Grand potential of free fermions on the stacked checkerboard lattice with two types of bond at T = 1/2

The infinite stacked checkerboard lattice has sites A and B in each cell (r₁,r₂,r₃). With a bare letter meaning cell 0, the bonds of type 1 are the translates of A–B, A–B(1,0,0), A–B(0,−1,0) and A–B(1,−1,0); those of type 2 are the translates of A–A(1,0,0), A–A(0,0,1), B–B(0,1,0) and B–B(0,0,1). Spinless fermions hop with the one-particle matrix h, whose elements are −3 on type 1 and −1 on type 2, with site energies 2 on A and 0 on B measured from the chemical potential. With Boltzmann's constant 1, bound W = 1/2 − T ln 2 − Ω, where Ω is the grand potential per site.

Bounds are rounded outwards (lower ones down, upper ones up), and the gaps between them come from the printed numbers.

Over h's eigenvalues ε, Ω = ⟨ε⟩/2 − T⟨ln 2cosh(ε/2T)⟩. So W is the mean of g(x) = (1/2) ln cosh(√x) over the spectrum of x = h². As a sum of T ln(1 + x/ν²) over Matsubara frequencies ν, g has derivatives of alternating sign. The largest absolute row sum of h is 18, so x ≤ 324.

Summing the squares in a row of hᵏ gives the diagonal of h²ᵏ.
At A, h²: 4×3² + 2² + 4×1² = 44; h⁴: 44² + 2×18² + 2×14² + 4×9² + 8×6² + 2×4² + 8×3² + 4×2² + 4×1² = 3712; h⁶: 4×270² + 2×129² + 4×81² + 4×75² + 68² + 4×54² + 4×42² + 2×39² + 6×30² + 8×27² + 10×18² + 28×9² + 2×6² + 16×3² + 4×1² = 416972.
At B, h²: 4×3² + 4×1² = 40; h⁴: 40² + 4×18² + 4×9² + 8×6² + 8×3² + 4×2² + 4×1² = 3600; h⁶: 4×270² + 2×117² + 4×81² + 4×75² + 2×63² + 8×54² + 9×36² + 4×30² + 8×27² + 6×18² + 28×9² + 16×3² + 4×1² = 424444.

For k = 0, 1, …, the moments mₖ = ⟨xᵏ⟩ begin 1, 42, 3656, 420708, 56622688, 8444681852, 1355232236972. The means of (324 − x)xᵏ begin 282, 9952, 763836, 79686704, 9901069060, 1380844683076.

A Gauss, Radau or Lobatto rule replaces the spectrum by a few weighted nodes with the same moments up to order K, fixing none, one or both ends of x's range as nodes. The others are the roots of a polynomial that is orthogonal under the weight which vanishes at those ends. The rule integrates a Hermite interpolant of g, whose remainder has one sign, so rules with a node at 0 give lower bounds and the others upper bounds.
K = 1: Lobatto gives (47/54) g(0) + (7/54) g(324), so W ≥ 1.121.
   Gauss gives g(42), so W ≤ 2.894.
K = 2: Radau gives (473/914) g(0) + (441/914) g(1828/21), so W ≥ 2.083.
   Radau gives 0.9768 g(4976/141) + 0.02324 g(324) ≈ 2.563 + 0.201, so W ≤ 2.764.
K = 3: Lobatto gives 0.4702 g(0) + 0.5244 g(76.75) + 0.005398 g(324) ≈ 0 + 2.115 + 0.047, so W ≥ 2.162.
   Gauss, from the roots of 473x² − 66789x + 1075850, gives 0.77471 g(18.543) + 0.22529 g(122.66) ≈ 1.3996 + 1.1695, so W ≤ 2.570.
K = 4: Radau, from the roots of x² − 195.2x + 6975, gives 0.34875 g(0) + 0.53909 g(47.095) + 0.11216 g(148.1) ≈ 0 + 1.6629 + 0.6436, so W ≥ 2.306.
   Radau, from the roots of x² − 127.8x + 1801, gives 0.73227 g(16.13) + 0.26635 g(111.7) + 0.0013762 g(324) ≈ 1.217 + 1.315 + 0.012, so W ≤ 2.544.

Gaps are relative to the last row's midpoint, W ≈ 2.43, and some odd K are skipped.
K | W ≥ | W ≤ | gap/W
5 | 2.329 | 2.494 | 6.8%
6 | 2.375 | 2.485 | 4.5%
7 | 2.383 | 2.464 | 3.3%
8 | 2.403 | 2.459 | 2.3%
10 | 2.416 | 2.447 | 1.3%
12 | 2.422 | 2.440 | 0.74%
14 | 2.4261 | 2.4360 | 0.41%
These rules and 14 exact moments took 0.3 s. The high-temperature series begins 21/2 − 457/3 + 70118/15 − 60161606/315 ≈ −186457, with growing terms. Over a range of T, K = 8 gives:
T | W ≥ | W ≤
2 | 1.67440 | 1.67502
1 | 2.133 | 2.149
1/2 | 2.403 | 2.459
1/4 | 2.540 | 2.631
1/8 | 2.608 | 2.718

Now reverse the hopping's sign on the B–B(0,1,0) bonds.
At A, h²: 4×3² + 2² + 4×1² = 44; h⁴: 44² + 2×18² + 2×14² + 4×9² + 12×6² + 2×4² + 8×3² + 4×2² + 4×1² = 3856; h⁶: 4×276² + 140² + 2×129² + 4×87² + 2×72² + 4×69² + 4×54² + 4×42² + 2×30² + 8×27² + 4×24² + 18×18² + 28×9² + 2×6² + 18×3² + 4×1² = 454268.
At B, h²: 4×3² + 4×1² = 40; h⁴: 40² + 4×18² + 4×9² + 12×6² + 8×3² + 4×2² + 4×1² = 3744; h⁶: 4×276² + 2×117² + 108² + 2×99² + 4×87² + 4×69² + 8×54² + 8×36² + 8×27² + 4×24² + 14×18² + 28×9² + 16×3² + 4×1² = 461452.
The moments become 1, 42, 3800, 457860, 64287520, 9945844412, …, first differing at m₂. With the same K for both models, it takes K = 12 to prove that this raises Ω, by W ≤ 2.421 against the old bound, W ≥ 2.422.